A two-dimensional donor in a disc with a magnetic field and a Robin wall: Temple and Lehmann bounds

In effective atomic units, H = ½(−i∇ + A)² − 1/r acts in the 2D continuum region r < 0.25, with ∂ψ/∂r = 0.25ψ at r = 0.25. The vector potential A_φ = 32r describes a uniform field B = 64. States go as e^(imφ). Enclose E, the lowest level with m = 0. Levels are counted within that sector.

Bounds, including intermediate ones, are rounded outwards (lower ones down, upper ones up). Gaps and percentages come from the printed numbers.

If E < ρ ≤ E₂, the second level, then (H − E)(H − ρ) ≥ 0. That gives Temple's E ≥ ⟨H⟩ − variance/(ρ − ⟨H⟩) whenever ⟨H⟩ < ρ. Here ½(m/r + A_φ)² = 512r². A polynomial with one node whose local energy Hψ/ψ is proved to exceed 111 shows that E₂ does too. Take ρ = 111.

Put r = 0.25x and write the radial function as f(x). On 0 < x < 1,
  Hf = [−8x f″ − 8f′ − (4 − 32x³)f]/x.
The measure is x dx, and f needs f′(1) = (1/16)f(1). In two dimensions ⟨H²⟩ diverges without the cusp f′(0) = −½f(0), so that is imposed too. The first three basis functions are
  f₁ = 62 − 31x + 17x²,  Hf₁ = −420 − 68x + 1984x² − 992x³ + 544x⁴
  f₂ = 47x² − 31x³,  Hf₂ = −1504 + 2044x + 124x² + 1504x⁴ − 992x⁵
  f₃ = 63x³ − 47x⁴,  Hf₃ = −4536x + 5764x² + 188x³ + 2016x⁵ − 1504x⁶
i, j | ⟨fᵢ, fⱼ⟩ | ⟨fᵢ, Hfⱼ⟩ | ⟨Hfᵢ, Hfⱼ⟩
1, 1 | 74717/60 | 764566/105 | 42974692/315
1, 2 | 56857/210 | 832177/315 | 561173576/3465
2, 2 | 12097/168 | 717644/315 | 164007148/693
1, 3 | 194293/840 | 806468/315 | 135827324/693
2, 3 | 2327/36 | 793511/330 | 12572401496/45045
3, 3 | 2361/40 | 1338011/495 | 5843933222/15015

Alone, f₁ has ⟨H⟩ ≈ 5.847 and variance 75.364. Subtracting 75.364/105.15 ≈ 0.717 gives E ≥ 5.130.
The 2×2 secular equation ε² − 117.996ε + 587.274 ≈ 0 has roots 5.2069 and 112.79 (rounded up), so E ≤ 5.2069. Lehmann's vector, which maximizes the Temple bound, is near
  f = 5f₁ − 4f₂ = 310 − 155x − 103x² + 124x³,
  Hf = 3916 − 8516x + 9424x² − 4960x³ − 3296x⁴ + 3968x⁵,
with ⟨H⟩ ≈ 5.2585 and variance 5.865. Subtracting 5.865/105.7 ≈ 0.0555 gives E ≥ 5.2030.
The 3×3 secular equation ε³ − 510.6397ε² + 46569.93ε − 228692.3 ≈ 0 has roots 5.2048, 111.56 and 393.88 (rounded up), so E ≤ 5.2048. Lehmann's vector is near
  f = 8f₁ − 4f₂ − f₃ = 496 − 248x − 52x² + 61x³ + 47x⁴,
  Hf = 2656 − 4184x + 9612x² − 8124x³ − 1664x⁴ + 1952x⁵ + 1504x⁶,
with ⟨H⟩ ≈ 5.2050318 and variance 0.04343. Subtracting 0.04343/105.8 ≈ 0.0004105 gives E ≥ 5.204621.

More polynomials close the gap, which is given relative to Δ = E₂ − E ≈ 106:
functions | Ritz upper | Temple with Ritz's vector | Lehmann lower | gap/Δ | seconds
1 | 5.85 | 5.13 | 5.13 | 0.0068 | 0.001
2 | 5.2069 | 5.1982 | 5.2032 | 3.5e-5 | 0.003
3 | 5.20474 | 5.20461 | 5.20462 | 1.1e-6 | 0.004
4 | 5.20474 | 5.20461 | 5.20463 | 1.0e-6 | 0.005
6 | 5.2047277429 | 5.2047277338 | 5.2047277353 | 7.2e-11 | 0.008

At ρ = 111, raising the lower bound from 5.20462 to 5.2047277353 closes 90% of the 3-function gap.

The sector's lowest level of H + gr² is concave in g, with slope ⟨r²⟩. Local-energy bounds put it above 5.47249 at g = 10, above 4.93636 at g = −10 and below 5.20473 at g = 0. The two chords give 0.026776 ≤ ⟨r²⟩ ≤ 0.026837.